51 particles with the Coulomb repulsion 1/r in a periodic 2D cell

51 identical classical particles lie in a periodic cell of area 51, which is a square. They and their images interact by v(r) = 1/r, in a uniform neutralizing background. Enclose e₀, the least value of the energy per particle e.

Bounds, including those on the frustration, are rounded outwards (lower ones down, upper ones up) after allowing for numerical error, which can move even a round value. Gaps come from the printed bounds.

The edges are 7.141, 7.141, and the wave exp(2πik·x) with indices (n₁ n₂) has k² = q/51, where q = n₁² + n₂². Take Ewald's split v = s + w with s = erfc(√π r)/r, and let a hat denote the Fourier transform. Then e = b + ½ Σ s(r) + ½ Σ m ŵ(k). The first sum is over a particle's partners and images, averaged over particles, and the second over k ≠ 0, with m = |Σ exp(2πik·x)|²/2601. The constant is b = [−ŝ(0) − w(0)]/2 = −2. Both sums are nonnegative, so e₀ ≥ −2.0001.

A Bravais lattice fits if its reciprocal basis has integer indices with determinant ±51. The best found are:
basis | q | first three r (partners) | ½ Σ s | ½ Σ m ŵ | e, at most
(1 7) (7 −2) | 50, 53 | 0.99 (2), 1.019 (2), 1.321 (2) | 0.02441 | 0.02441 | −1.95118
(6 −3) (1 8) | 45, 65 | 0.939 (2), 1.129 (2), 1.205 (2) | 0.0260 | 0.0260 | −1.9480
(6 3) (5 −6) | 45, 61 | 0.939 (2), 1.094 (2), 1.268 (2) | 0.02655 | 0.02655 | −1.9469
(3 −6) (7 3) | 45, 58 | 0.939 (2), 1.066 (2), 1.379 (2) | 0.0274 | 0.0274 | −1.9452
The best of 304 numerical descents is lower by 0.00531. A particle's nearest partners average 0.55 at 0.97–0.99, 3.92 at 1.00–1.11, 1.22 at 1.13–1.18, 0.078 at 1.23, 0.078 at 1.25 and 0.16 at 1.36–1.37, and its verified energy gives e₀ ≤ −1.95649.

Following Delsarte and Yudin, move a function g(x) = Σ g_k cos(2πk·x)/51 from the first sum to the second. Both stay nonnegative if g lies below s summed over images and g_k ≥ −ŵ(k), and the bound rises by [g₀ − g(0)]/2. Linear programs find g, and Taylor bounds on boxes prove the inequality. Gaps are relative to the 0.0435 between b and the upper bound. Unused waves have g_k = 0, so their ½ Σ m ŵ is dropped, which is listed for the best trial on the same scale. The relaxed (dual) optimum can give an unused wave an impossible m ≤ −0.002, and the first with k² < 5.5 is named.
q up to | waves | lower bound | gap | dropped | violated | seconds
17 | 56 | −1.9969 | 93% | 50% | m(3 3) = −0.82 | 0.2
34 | 108 | −1.9838 | 63% | 49% | m(6 0) = −0.0090 | 0.3
53 | 176 | −1.9808 | 56% | 29% | m(8 3) = −0.040 | 0.3
113 | 356 | −1.96054 | 9.3% | under 0.1% | m(10 4) = −0.12 | 0.4
170 | 544 | −1.95994 | 7.9% | under 0.1% | m(12 7) = −0.13 | 1.6
257 | 804 | −1.95991 | 7.9% | under 0.1% | m(16 2) = −0.046 | 0.9
So −1.95991 ≤ e₀ ≤ −1.95649.

Some waves of the best certificate, with m averaged over those related by symmetry (uncertified; 0 means zero within the solvers' tolerance):
indices | number | q | k | ŵ | ŵ + g_k | m, relaxed | m, trial
(1 0) | 4 | 1 | 0.140 | 5.18 | 5.20 | 0 | 4×10⁻⁶
(1 1) | 4 | 2 | 0.198 | 3.13 | 3.14 | 0 | 6×10⁻⁶
(2 0) | 4 | 4 | 0.280 | 1.72 | 1.73 | 0 | 7×10⁻⁶
(5 2) | 8 | 29 | 0.754 | 0.0779 | 0.0505 | 0 | 0.0011
(6 2) | 8 | 40 | 0.886 | 0.0298 | 0.00951 | 0 | 0.0012
(5 4) | 8 | 41 | 0.897 | 0.0274 | 0.00757 | 0 | 0.0026
(6 3) | 8 | 45 | 0.939 | 0.0197 | 0.0032 | 0 | 0.0041
(7 0) | 4 | 49 | 0.980 | 0.0143 | 0.00021 | 0 | 0.073
(5 5) | 4 | 50 | 0.990 | 0.0132 | 0.00032 | 0 | 0.12
(7 1) | 8 | 50 | 0.990 | 0.0132 | 0 | 0.0028 | 0.023
(6 4) | 8 | 52 | 1.010 | 0.0113 | 0 | 0.011 | 0.024
(7 2) | 8 | 53 | 1.019 | 0.0104 | 0 | 0.12 | 0.0068
(7 3) | 8 | 58 | 1.066 | 0.00705 | 0 | 0.25 | 0.24
(6 5) | 8 | 61 | 1.094 | 0.00559 | 0 | 0.21 | 0.11
(8 0) | 4 | 64 | 1.120 | 0.00445 | 0 | 0.18 | 0.00030
(7 4) | 8 | 65 | 1.129 | 0.00413 | 0.00042 | 0 | 0.039
(8 1) | 8 | 65 | 1.129 | 0.00413 | 0 | 0.077 | 0.12
(8 2) | 8 | 68 | 1.155 | 0.00329 | 0.00051 | 0 | 0.047
(6 6) | 4 | 72 | 1.188 | 0.00244 | 0.0011 | 0 | 0.0021
(8 3) | 8 | 73 | 1.196 | 0.00226 | 0.0014 | 0 | 0.011
(7 5) | 8 | 74 | 1.205 | 0.00210 | 0.0015 | 0 | 0.00052
Over all waves, and from unrounded values, the trial's ½ Σ (ŵ + g_k) m is 46% of the gap, with 6% from (5 2), and its pairs' s − g is the rest.

The infinite triangular crystal has e = −1.960516. This cell provably frustrates it, by between 0.00060 and 0.0041 per particle.